Raising a lower bound a few Pauli strings at a time: 8 electrons in 7 orbitals of dimethylamine with its N–H7 bond stretched to 2.10 Å

Dimethylamine (C₂H₇N, SMILES CNC, with its heavy atoms numbered from the left), with its N–H7 bond stretched from 1.02 to 2.10 Å. Bond lengths in Å: C1–N, N–C3 1.45. We keep 8 electrons in 7 atom-centred combinations of RHF/cc-pVDZ orbitals, and freeze the other 18. They are 1 = sp(C1→N), 2 = sp(N→C1), 3 = sp(N→C3), 4 = sp(C3→N), 5 = sp(N), 6 = p(N→H7), 7 = s(H7).

We keep only the states in which each of the orbital pairs (1, 2), (3, 4) and (6, 7) holds one up and one down electron. Orbital 5 stays full. Each electron is then a qubit, which is 0 in the first orbital of its pair and 1 in the second. Qubits 1, 2 and 3 are the pairs' up electrons, and 4, 5 and 6 their down electrons. Leaving out states can only raise the energy, so a lower bound for these qubits is not one for the whole active space. In Pauli strings, with rounded coefficients in millihartree and without its constant or any very small terms, H is defined as the average of this sum and its image under the exchange of qubits 1 ↔ 4, 2 ↔ 5 and 3 ↔ 6:
−972 X1 + 153 Z1 − 972 X2 − 153 Z2 − 206 X3 + 50 Z3 + 2 X1X2 − 8 X1Z2 + 2 Y1Y2 + 8 Z1X2 − 88 Z1Z2 − 7 X1Z3 + 3 Y1Y3 + 16 Z1X3 − 96 Z1Z3 + 16 X1X4 + 6 X1Z4 + 171 Z1Z4 + 3 X1X5 − 12 X1Z5 + 12 Z1X5 − 117 Z1Z5 + 4 X1X6 − 5 X1Z6 + 22 Z1X6 − 128 Z1Z6 − 7 X2Z3 − 3 Y2Y3 − 16 Z2X3 + 96 Z2Z3 + 16 X2X5 − 6 X2Z5 + 171 Z2Z5 + 4 X2X6 − 5 X2Z6 − 22 Z2X6 + 128 Z2Z6 + 7 X3X6 − 15 X3Z6 + 183 Z3Z6

E₀ is the lowest eigenvalue of this H. Its energy is linear in the moments, the expectation values of Pauli strings. As H is real, we can take the state to be real, so that strings with an odd number of Y's have moment zero. We also average the state over the exchange, so that a string and its image have the same moment. Minimizing ⟨H⟩ over all values of the moments that meet a chosen set of necessary conditions is a semidefinite program, and gives a lower bound (the moment or sum-of-squares hierarchy, or bootstrap).

The conditions that we impose are:
- Box bounds: every moment is within ±1.
- The square O†O has ⟨O†O⟩ ≥ 0 for every real combination O of the operators in a chosen basis, so that their moment matrix ⟨A†B⟩ is positive semidefinite. The basis can hold 1 and any string on one or two qubits, times i if it has an odd number of Y's. Products follow from X² = Y² = Z² = 1, XY = iZ, YZ = iX and ZX = iY. A moment enters the program when it first appears in H or in a condition, so a larger basis can bring new unknowns. So we test a candidate on the known part of its matrix, leaving out the operators whose products with it are new moments.

This H is small enough to diagonalize, so we do that first. To make a trial state, we take the main kets of the exact lowest state, and optimize and round their amplitudes. This trial state, which we don't normalize, gives an upper bound. Its kets give the qubits in order, with Z = 1 on 0 and Z = −1 on 1.
ψ = 50|011100⟩ + 50|100011⟩ + 47|001100⟩ + 47|111100⟩ + 47|100001⟩ + 47|100111⟩ + 45|111000⟩ + 45|001110⟩ + 45|110001⟩ + 45|000111⟩ + 44|101000⟩ + 44|101110⟩ + 44|000101⟩ + 44|110101⟩ + 43|101010⟩ + 43|010101⟩ + 42|101100⟩ + 42|100101⟩ + 36|001000⟩ + 36|111110⟩ + 36|000001⟩ + 36|110111⟩ + 34|011000⟩ + 34|011110⟩ + 34|000011⟩ + 34|110011⟩ + 31|001010⟩ + 31|111010⟩ + 31|010001⟩ + 31|010111⟩ + 29|101101⟩ + 27|101001⟩ + 27|001101⟩ + 27|111101⟩ + 27|101111⟩ + 23|011101⟩ + 23|101011⟩ + 22|111001⟩ + 22|001111⟩ + 21|011010⟩ + 21|010011⟩ + 20|010100⟩ + 20|100010⟩ + 19|110000⟩ + 19|000110⟩ + 18|100000⟩ + 18|000100⟩ + 18|110100⟩ + 18|100110⟩ + 17|001001⟩ + 17|111111⟩ + 15|000000⟩ + 15|010000⟩ + 15|100100⟩ + 15|000010⟩ + 15|110010⟩ + 15|010110⟩ + 15|110110⟩ + 12|011001⟩ + 12|001011⟩ + 12|111011⟩ + 12|011111⟩ + 11|010010⟩
Its energy is U ≈ −2235.200. By the gap we mean U minus the lower bound, and by a gain or loss a rise or fall of the lower bound. We also use E₀ to judge our progress and decide when to stop.

We start with these operators in the basis:
Basis: 1, X1, Z1, X2, Z2, X3, Z3, X4, Z4, X5, Z5, X6, Z6
The bound is then −2752.

At each step we look for single operators or small groups that would rule out the current minimizer, and shortlist them, mainly by cheap estimates that use ψ. We try each candidate by solving again, and keep the one that raises the bound most per operator. Those that we show or work through are picked afterwards: the winner, and a sample that favours large gains and violations. Choices are made before rounding, and ties or very near ties are broken arbitrarily. Gains, losses and computed bounds follow from the rounded gaps, so a very small gain or loss shows as zero. Moments, matrix entries, weights and other diagnostics are each rounded from unrounded values, so they can disagree in the last digits, or show as zero when small. Numbers are computed in floating point unless they are called proved. Proved bounds are rounded outwards, and the windows between them come from the printed numbers. By the minimizer we mean the optimal moments, taken near their analytic centre if they aren't unique.

The dual solution is a certificate: it writes ⟨H⟩ as the bound plus nonnegative terms, such as weighted squares. A term's slack is its value in ψ, so the slacks add up to the gap and show where the bound, or ψ, falls short. In a tight certificate, an operator's square can therefore have a large weight only if the operator nearly annihilates ψ. A certificate's split into squares isn't unique, so squares that we quote in different places can come from different splits. If a square averages to −v at the minimizer, forcing it up to zero should raise the bound by about kv²/2, where k is its stiffness. A new operator often gains more than that, since it allows other squares too. One extra solve gives the stiffness of every square: 1/k = gᵀ(∇²Φ)⁻¹g, where g is the gradient of that average with respect to the independent moments, and Φ = −μ Σ log det is the interior-point solver's barrier, summed over the blocks and scalar inequalities, at the central path's point with μ = gap/200. These estimates can be a poor guide, so we leave them out of a step's table, or its set of worked examples, if that has an estimate far above the gap.

Step 1. The gap is 517. We try 35 candidates, and show 8.
(a) The minimizer has ⟨Z3Z6⟩ = −1.00 (−0.64 in ψ) and ⟨X3⟩ = 1.00 (0.76 in ψ; coefficient −206 in ⟨H⟩, counting every term with this moment). For O = Z3 − 0.7 iY3 + 0.7 Z6,
⟨O†O⟩ = 1.98 − 1.4⟨X3⟩ + 1.4⟨Z3Z6⟩ = 1.98 − 1.40 − 1.40 = −0.82, against 0.031 in ψ.
Adding iY3 would give the enlarged matrix the lowest eigenvalue −0.55, whose eigenvector's square has stiffness 480, which suggests a gain of 73. It gains 131.
(b) The minimizer has ⟨Z1Z2⟩ = −1 (0.00 in ψ) and ⟨X1⟩ = 0.99. For O = Z1 − 0.7 iY1 + 0.7 Z2,
⟨O†O⟩ = 1.98 − 1.4⟨X1⟩ + 1.4⟨Z1Z2⟩ = 1.98 − 1.39 − 1.40 = −0.81, against 0.62 in ψ.
Adding iY1 would give eigenvalue −0.55 and stiffness 580, so we expect 88. It gains 211.
Gains from other candidates: iY2 → 211; iY4 → 211; iY1X2 → 181; Z2Z5 → 148; X2X6 and Y2Y6 → 47; iX4Y5 and iY4X5 → 292.
We keep iY1. To see why iY1 and Z1 go together, note that iY1|111100⟩ = Z1|011100⟩. These kets have amplitudes 47 and 50 in ψ, so they cancel in iY1 − 0.94 Z1. Its square averages to 0.059 in ψ, against 1.0 for iY1 alone. The new certificate has iY1 in the square of Z1 − 0.97 iY1 + 0.18 Z4 − 0.12 Z6 + …, with weight 467, and its cross terms with iY1 supply −907 of the coefficient −972 of ⟨X1⟩ in ⟨H⟩.

Step 2. The gap is 306. We try 30 candidates, and show 11.
Terms with most slack, taking at most one from each block: the square of Z5 + 0.99 Z2 + 0.42 Z6 + 0.41 Z3 + … with weight 88 has 146.
(a) The minimizer has ⟨Z2Z5⟩ = −0.97 (−0.14 in ψ) and ⟨X2X6⟩ = 1.00 (0.74 in ψ; coefficient 4 in ⟨H⟩). For O = X5 − 0.7 X3 − 0.7 iZ2Y5,
⟨O†O⟩ = 1.98 − 1.4⟨X2X6⟩ + 1.4⟨Z2Z5⟩ = 1.98 − 1.40 − 1.36 = −0.78, against 0.76 in ψ.
Adding iZ2Y5 would bring in the new moments ⟨Y2Y5⟩ and ⟨Y1Z2Y5⟩. It gains 144.
(b) The minimizer has ⟨Y1Y2⟩ = −1 (−0.04 in ψ; coefficient 2 in ⟨H⟩), ⟨X1⟩ = 0.97, ⟨X2⟩ = 0.99 and ⟨Z1Z2⟩ = −0.12. For O = iY1 + iY2 − 0.7 Z2 − 0.6 Z1,
⟨O†O⟩ = 2.85 + 2⟨Y1Y2⟩ − 1.2⟨X1⟩ − 1.4⟨X2⟩ + 0.84⟨Z1Z2⟩ = 2.85 − 2.00 − 1.16 − 1.39 − 0.10 = −1.80, against 0.24 in ψ.
Adding iY2 gains 183.
Gains from other candidates: iY3 → 124; iY5 and iY6 → 287; iX2Y3 → 113; iY2X3 → 112; Z2Z5 → 144; iZ3Y5 and iZ3Y6 → 135; X3Z6 → 96; Z3Z6 → 109; iX5Y6 → 113.
We keep iY2. Note that iY2|001100⟩ = Z2|011100⟩. These kets have amplitudes 47 and 50 in ψ, so they cancel in iY2 − 0.94 Z2. Its square averages to 0.059 in ψ, against 1.0 for iY2 alone. The new certificate has iY2 in the square of Z2 − 0.96 iY2 + 0.18 Z5 − 0.14 + …, with weight 464, and its cross terms with iY2 supply −895 of the coefficient −972 of ⟨X2⟩ in ⟨H⟩.

Step 3. The gap is 123.0. We try 29 candidates, and show 13.
Terms with most slack: the square of Z6 + 0.99 Z3 − 0.28 X6 + 0.76 + … with weight 73 has 65.
(a) The minimizer has ⟨Z3Z6⟩ = −0.99 (−0.64 in ψ) and ⟨X3⟩ = 1.00 (0.76 in ψ; coefficient −206 in ⟨H⟩). For O = Z6 + 0.7 Z3 − 0.7 iY6,
⟨O†O⟩ = 1.98 + 1.4⟨Z3Z6⟩ − 1.4⟨X3⟩ = 1.98 − 1.39 − 1.40 = −0.81, against 0.031 in ψ.
Adding iY6 would bring in the new moments ⟨Y1Y6⟩ and ⟨Y2Y6⟩. It gains 103.1.
(b) The minimizer has ⟨Y1Y3⟩ = −1 (−0.05 in ψ; coefficient 3 in ⟨H⟩), ⟨Y2Y3⟩ = 1 (0.05 in ψ; coefficient −3 in ⟨H⟩) and ⟨Y1Y2⟩ = −0.04. For O = iY3 + 0.6 iY1 − 0.6 iY2 − 0.6 Z3,
⟨O†O⟩ = 2.08 + 1.2⟨Y1Y3⟩ − 1.2⟨Y2Y3⟩ − 1.2⟨X3⟩ − 0.72⟨Y1Y2⟩ = 2.08 − 1.20 − 1.20 − 1.20 + 0.03 = −1.49, against 1.1 in ψ.
Adding iY3 gains 108.8.
Gains from other candidates: iX1Y3 → 76.0; iY1Z3 → 3.6; iX1Y6 → 71.9; iX2Y3 → 76.0; iY2X3 → 3.3; X3X6 and Y3Y6 → 98.2; X3Z6 → 91.8; iY3Z6 → 101.0; iZ3Y6 → 101.0; Z3Z6 → 107.9; iX4Y6 → 76.0.
We keep iY3. Note that iY3|101001⟩ = Z3|100001⟩. These kets have amplitudes 27 and 47 in ψ, so they cancel in iY3 − 0.57 Z3. Its square averages to 0.46 in ψ, against 1.0 for iY3 alone. The new certificate has iY3 in the square of Z3 − 0.74 iY3 + 0.68 Z6 + 0.1 + …, with weight 125, and its cross terms with iY3 supply −185 of the coefficient −206 of ⟨X3⟩ in ⟨H⟩.

In tables, O combines the new operators, and perhaps some already in the basis, so that its square has a negative average at the minimizer.

Step 4. The gap is 14.20. We try 30 candidates, and show 8.
Terms with most slack: the square of Z3 − 0.72 iY3 + 0.67 Z6 + 0.69 + … with weight 16 has 6.7.
The off-diagonal moments that lower the minimizer's energy most, relative to ψ, are ⟨X3X6⟩ = 0.07 (0.99 in ψ; coefficient 7 in ⟨H⟩), ⟨X1X4⟩ = 0.90 (0.96 in ψ; coefficient 16 in ⟨H⟩) and ⟨X2X5⟩ = 0.90 (0.96 in ψ; coefficient 16 in ⟨H⟩).
add | O | ⟨O†O⟩ | in ψ | gain
iY5, X2Z5 | Z5 − 0.6 iY5 − 0.4 X2Z5 + 0.2 Z2 − 0.1 X5 | −0.023 | 0.014 | 1.32
iY1X4, Z1X4 | iY1 − Z1 − iY1X4 + Z1X4 | −0.17 | 0.10 | 1.30
Z1Z4 | X1 + 0.8 X4 − 0.3 Z1Z4 − 0.2 iY1 − 1.7 | −0.069 | 0.049 | 1.19
X3X6 | X3 + X6 − X3X6 − 1 | −1.6 | 1.9 | 2.80
Z3X6 | Z3 − 0.6 iY3 − 0.6 Z3X6 + 0.5 Z6 | −0.39 | 0.23 | 6.75
iZ3Y6 | X6 − 0.8 X4 − 0.6 iZ3Y6 | −0.13 | 0.068 | 3.22
Z3Z6 | X3 + X6 − Z3Z6 − 1.7 | −1.2 | 0.56 | 7.61
iX5Y6 | Z6 − 0.8 iX5Y6 + 0.6 Z3 | −0.13 | 0.068 | 0.22
We keep Z3Z6. The new certificate has Z3Z6 in the square of Z3Z6 − 0.63 X6 − 0.33 iY3 + 1.59 + …, with weight 11, and its cross terms with Z3Z6 supply −7.2 of the coefficient −15 of ⟨X3Z6⟩ in ⟨H⟩.

Step 5. The gap is 6.59. We try 30 candidates, and show 7.
The minimizer has ⟨X1X4⟩ = 0.897 (0.96 in ψ; coefficient 16 in ⟨H⟩), ⟨X1⟩ = 0.9694 and ⟨Z1Z4⟩ = −0.151. For O = X1 + X4 − 0.3 Z1Z4 − 2,
⟨O†O⟩ = 6.09 + 2⟨X1X4⟩ − 8⟨X1⟩ + 1.2⟨Z1Z4⟩ = 6.090 + 1.794 − 7.755 − 0.181 = −0.052, against 0.093 in ψ.
Adding Z1Z4 would bring in 5 new moments, and give eigenvalue −0.020 and stiffness 15000, so we expect 3.0. It gains 1.02.
Gains from other candidates: iY1Z2, iZ1Y2 and iY2Z5 → 0.21; X1X4 → 0.83; iY1Z4 → 0.03; X1X5 → 0.07; X2X5 → 0.83; Z2Z5 → 1.02.
We keep Z1Z4. The new certificate has Z1Z4 in the square of X4 + 0.99 X1 − 0.34 Z1Z4 − 2.05 + …, with weight 8.8.

Step 6. The gap is 5.57. We try 30 candidates, and show 9.
add | lowest eigenvector of the enlarged matrix | eigenvalue −v | eigenvector's square in ψ | k | kv²/2 | gain
iX1Y3 | 0.7 Z3 − 0.5 iX1Y3 + 0.4 Z6 − 0.09 X1 + … | −0.021 | 0.024 | 110 | 0.02 | 0.07
iZ1Y4 | 0.7 Z1Z4 − 0.6 iZ1Y4 − 0.2 Z3Z6 − 0.1 X6 + … | −0.083 | 0.091 | 4.7 | 0.02 | 0.06
X2X5 | 0.5 X2X5 − 0.5 X2 − 0.5 X5 + 0.5 + … | −0.042 | 0.024 | 3800 | 3.4 | 0.77
Z2X5 | 0.8 Z2 − 0.4 iY2 − 0.4 Z2X5 + 0.2 + … | −0.017 | 0.0045 | 16000 | 2.3 | 0.91
iZ2Y5 | 0.7 X5 − 0.5 X4 − 0.2 X6 − 0.1 iZ2Y5 + … | −0.014 | 0.010 | 320 | 0.03 | 0.79
Z2Z5 | 0.4 X5 + 0.4 X2 − 0.1 Z2Z5 − 0.8 + … | −0.020 | 0.0052 | 15000 | 3.0 | 0.96
X3X5 | 0.5 X3 + 0.5 X5 − 0.5 X3X5 − 0.6 + … | −0.016 | 0.0082 | 160 | 0.02 | 0.02
iZ3Y6 | 0.6 iZ3Y6 − 0.5 Z3Z6 − 0.4 X6 + 0.3 Z1Z4 + … | −0.084 | 0.089 | 5.0 | 0.02 | 0.24
iX4Y6 | 0.7 Z6 − 0.6 iX4Y6 + 0.4 Z3 − 0.1 X4 + … | −0.021 | 0.027 | 94 | 0.02 | 0.02
We keep Z2Z5.

Step 7. The gap is 4.61. We try 29 candidates, and show 9.
(a) The minimizer has ⟨Z1Z2Z4Z5⟩ = −0.68 (0.02 in ψ) and ⟨X2⟩ = 0.97. For O = Z2Z5 − 0.8 iY2Z5 + 0.6 Z1Z4,
⟨O†O⟩ = 2 − 1.6⟨X2⟩ + 1.2⟨Z1Z2Z4Z5⟩ = 2.00 − 1.55 − 0.82 = −0.37, against 0.47 in ψ.
Adding iY2Z5 would bring in the new moments ⟨Y2Y5⟩, ⟨Y1Y2Z5⟩ and ⟨Y2Y3Z5⟩, and give eigenvalue −0.36 and stiffness 0.90, so we expect 0.06. It gains 0.08.
(b) The minimizer has ⟨Z1Z3Z4Z6⟩ = 0.36 (0.09 in ψ), ⟨Z2Z3Z5Z6⟩ = 0.36 (0.09 in ψ) and ⟨X3⟩ = 0.77. For O = Z3Z6 − 0.8 Z1Z4 − 0.8 Z2Z5 − 0.7 iZ3Y6,
⟨O†O⟩ = 2.77 − 1.6⟨Z1Z3Z4Z6⟩ − 1.6⟨Z2Z3Z5Z6⟩ − 1.4⟨X3⟩ + 1.28⟨Z1Z2Z4Z5⟩ = 2.77 − 0.58 − 0.58 − 1.08 − 0.87 = −0.34, against 1.4 in ψ.
Adding iZ3Y6 would bring in the new moments ⟨Y3Y6⟩, ⟨Y1Z3Y6⟩ and ⟨Y2Z3Y6⟩, and give eigenvalue −0.26 and stiffness 1.4, so we expect 0.05. It gains 0.29.
Gains from other candidates: iY1Z4 → 0.08; iZ1Y4 → 0.10; iY2X4 and Z2X4 → 0.08; iZ2Y5 → 0.10; X4Z5 and Z5X6 → 0.08; Z4X5 → 0.04; iX4Y6 and iX5Y6 → 0.06.
We keep iZ3Y6.

Step 8. The gap is 4.32. We try 29 candidates, and show 6.
add | eigenvector | −v | in ψ | k | kv²/2 | gain
iY6 | 0.6 Z6 + 0.6 Z3 − 0.3 iY3 − 0.3 iY6 + … | −0.0049 | 0.017 | 5300 | 0.06 | 0.20
Z1X4 | 0.7 Z1 − 0.4 iY1 − 0.3 Z1X4 + 0.4 + … | −0.0011 | 0.0048 | 120000 | 0.07 | 0.05
iZ1Y4 | 0.7 Z1Z4 − 0.5 iZ1Y4 + 0.5 Z2Z5 + 0.1 X4 + … | −0.33 | 0.26 | 0.56 | 0.03 | 0.05
iY2X4 | 0.8 iY2 − 0.5 Z2 − 0.2 iY2X4 + 0.1 X2 + … | −0.0052 | 0.0054 | 3100 | 0.04 | 0.04
X3X6 | 0.5 X6 − 0.4 X3X6 + 0.3 X3 − 0.5 + … | −0.0054 | 0.0062 | 3100 | 0.05 | 0.16
Z4X5 | 0.6 Z1 − 0.5 iY1 + 0.5 Z4X5 − 0.4 Z4 + … | −0.066 | 0.033 | 19 | 0.04 | 0.04
We keep iY6. The new certificate has iY6 in the square of Z6 + 0.97 Z3 − 0.48 iY6 − 0.45 iY3 + …, with weight 29.

Step 9. The gap is 4.12. We try 52 candidates, and show 9.
Terms with most slack: the square of Z1 − Z2 − 0.92 iY1 + 0.92 iY2 + … with weight 172 has 3.2.
add | eigenvector | −v | in ψ | k | kv²/2 | gain
iY4, iX1Y4 | 0.6 iX1Y4 − 0.5 iY4 − 0.4 Z1Z4 − 0.3 Z2Z5 + … | −0.027 | 0.19 | 4.1 | <0.01 | 0.31
iY5, iX2Y5 | 0.6 iX2Y5 − 0.5 iY5 + 0.4 Z2Z5 + 0.3 Z1Z4 + … | −0.027 | 0.19 | 4.1 | <0.01 | 0.31
iZ1Y4 | 0.7 Z1Z4 − 0.5 iZ1Y4 + 0.5 Z2Z5 + 0.09 X4 + … | −0.32 | 0.25 | 0.57 | 0.03 | 0.04
iY1X5 | 0.8 iY1 − 0.6 Z1 − 0.2 iY1X5 − 0.1 X1 + … | −0.0050 | 0.0053 | 3500 | 0.04 | 0.04
iY2X3, iY2X6 | 0.5 iY2 − 0.5 Z2 + 0.3 iY2X3 − 0.3 iY2X6 + … | −0.0028 | 0.0065 | 2100 | 0.01 | 0.16
X2X4 | 0.6 X2X4 − 0.4 Z1Z4 − 0.4 Z2Z5 − 0.4 X4 + … | −0.11 | 0.23 | 1.6 | 0.01 | 0.06
X2Z4 | 0.6 Z1 − 0.5 iY1 + 0.5 X2Z4 − 0.4 Z4 + … | −0.064 | 0.026 | 23 | 0.05 | 0.04
iZ2Y5 | 0.7 Z2Z5 − 0.5 iZ2Y5 + 0.5 Z1Z4 + 0.09 X5 + … | −0.32 | 0.25 | 0.57 | 0.03 | 0.04
iY3Z4 | 0.6 X4 − 0.5 X5 + 0.5 X3 + 0.08 iY3Z4 + … | −0.0052 | 0.010 | 980 | 0.01 | 0.10
We keep iY4 and iX1Y4. Note that iY4|100111⟩ = Z4|100011⟩. These kets have amplitudes 47 and 50 in ψ, so they cancel in iY4 − 0.94 Z4. Its square averages to 0.059 in ψ, against 1.0 for iY4 alone. The new certificate has iY4 in the square of Z1 − 0.94 iY1 + 0.36 Z4 − 0.32 iY4 + …, with weight 235.

With 10 operators added, the bound is −2239.01 and the gap is 3.81. We stop here, because little is left to gain in this way.

Putting every allowed operator into the basis would leave a gap of 2.929.

To see which of the first 8 choices still matter, we take each out of the final basis in turn:
operators | gain when added | loss if removed now
iY1 | 211 | 2.19
iY2 | 183 | 26.7
iY3 | 108.8 | 3.15
Z3Z6 | 7.61 | 0.01
Z1Z4 | 1.02 | 0.00
Z2Z5 | 0.96 | 1.03
iZ3Y6 | 0.29 | 0.45
iY6 | 0.20 | 0.19

The sum-of-squares certificate for the conditions that we chose, rounded to rational numbers and verified in exact arithmetic, proves E₀ ≥ −2239.01. These are some of its main squares:
weight | operator | slack
467 | Z1 − 0.96 iY1 + 0.18 Z4 − 0.16 iY4 + … | 1.29
459 | Z2 − 0.98 iY2 + 0.17 Z5 + 0.1 Z6 + … | 1.17
104 | Z3 + 0.75 Z6 − 0.69 iY3 + 0.34 iZ3Y6 + … | 1.00
16 | Z4 − 0.87 iY4 + 0.28 X4 − 0.57 + … | 0.04
8.3 | X2 + 0.91 X5 − 0.31 Z2Z5 − 1.94 + … | 0.22
4.7 | iY6 − 0.74 Z6 − 0.65 iY3 − 0.4 X6 + … | 0.03
Note that Z1|111100⟩ = iY1|011100⟩. These kets have amplitudes 47 and 50 in ψ, so they cancel in Z1 − 0.94 iY1. Its square averages to 0.059 in ψ, against 1.0 for Z1 alone.

With the trial state, we have proved −2239.01 ≤ E₀ ≤ −2235.19, a window of 3.82. Our earlier diagonalization gave E₀ ≈ −2238.13, so the lower bound is off by 0.88 and the upper by 2.94.